Gap of a frustration-free condensate with 3 modes

N bosons with annihilators a, b, c have the Hamiltonian H/N, where H = B₁†B₁ + B₂†B₂ + B₃†B₃ + B₄†B₄ + B₅†B₅ + B₆†B₆ and
B₁ = a² − 2ab
B₂ = a² − 4b²
B₃ = ab − 2b²
B₄ = ac − 2b²
B₅ = b² − bc
B₆ = bc − c²
Bound the least nonzero level Δ as N → ∞.

All bounds are rounded outwards (lower ones down, upper ones up). The percentage width comes from the printed bounds.

H is a sum of positive terms hᵢⱼ, one for each pair of particles. On monomials in the creation operators it acts by differentiation, and is an integer matrix. Two particles: H = [[4,−2,0,−8,0,0], [−4,5,0,−4,0,0], [0,0,1,−4,0,0], [−8,−2,−2,50,−1,0], [0,0,0,−2,2,−2], [0,0,0,0,−1,2]] on a²,ab,ac,b²,bc,c². So a pair term has norm at most 51.661.

Upper bounds. A condensate φ on which every B vanishes has zero energy. Move one boson to an eigenvector of the weighted sum of ∇B∇Bᵀ/|φ|². That state is an eigenstate of H/N up to an error of order 1/√N, so each nonzero eigenvalue x is at least Δ. For example, by amplitudes a:b:c,
2:1:1 has [[11,−23,1], [−23,51,−5], [1,−5,3]]/3, x(3x² − 65x + 64) = 0, so Δ ≤ (65 − √3457)/6 ≤ 1.034.

Lower bounds. H² sums products of pair terms that coincide (≥ 0), share one particle (T) or are disjoint (R ≥ 0). If T + tR ≥ κH for n particles and some fixed t, averaging over the n-subsets of N particles gives T + tR(n − 3)/(N − 3) ≥ κH(N − 2)/(n − 2). For large N the left side is at most H², so Δ ≥ κ/(n − 2). For n = 3, κ is the least generalized eigenvalue away from the zero mode. On the class of connected states on which H acts:
a³,a²b,a²c,ab²,abc,ac²,b³,b²c,bc²,c³: H = [[12,−4,0,−8,0,0,0,0,0,0], [−12,14,0,−8,0,0,−24,0,0,0], [0,0,6,−4,−2,0,0,−8,0,0], [−24,−8,−4,60,−1,0,−12,0,0,0], [0,0,−4,−2,8,−2,−12,−4,0,0], [0,0,0,0,−1,4,0,−4,0,0], [0,−8,0,−4,−2,0,150,−2,0,0], [0,0,−8,0,−2,−4,−6,54,−4,0], [0,0,0,0,0,0,0,−4,6,−6], [0,0,0,0,0,0,0,0,−2,6]], T = [[120,−36,0,−120,0,0,192,0,0,0], [−108,330,16,−208,36,0,−2568,32,0,0], [0,16,18,−56,−10,4,120,−48,16,0], [−360,−208,−56,1258,8,0,−1752,52,0,0], [0,72,−20,16,50,−16,−1236,−4,8,0], [0,0,4,0,−8,10,36,−24,8,0], [192,−856,40,−584,−206,12,15030,−296,6,0], [0,32,−48,52,−2,−24,−888,434,−128,18], [0,0,16,0,4,8,18,−128,42,−48], [0,0,0,0,0,0,0,6,−16,30]], κ = −3.057
That proves nothing.

Lower bounds on Δ as n grows. Knabe's version uses only the n-particle gap ε and the pair term's norm, and the other columns are κ/(n − 2):
n | largest matrix | gap ε of H ≥ | Knabe (ε − 51.661)/(n − 2) | t = 0 | t = 1 | t = 100 | seconds
3 | 10 | 1.959 | none | fails (≈ −3.1) | fails (≈ −3.1) | fails (≈ −3.1) | 0.02
4 | 15 | 3.052 | none | fails (≈ −1.9) | fails (≈ −0.92) | 0.989 | 0.03
5 | 21 | 4.097 | none | fails (≈ −1.1) | 0.498 | 1.016 | 0.03
7 | 36 | 6.172 | none | fails (≈ −0.20) | 0.860 | 1.0256 | 0.03
10 | 66 | 9.278 | none | 0.577 | 0.934 | 1.0292 | 0.05
15 | 136 | 14.45 | none | 0.927 | 0.976 | 1.0312 | 0.1
25 | 351 | 24.79 | none | 0.977 | 1.002 | 1.0324 | 0.9

So 1.0324 ≤ Δ ≤ 1.034, a width of 0.15% of the upper bound. A worst state (uncertified) at n = 25, t = 100 has mean composition 65:16:19%, against 67:17:17% (100% in all before rounding) for the best condensate above.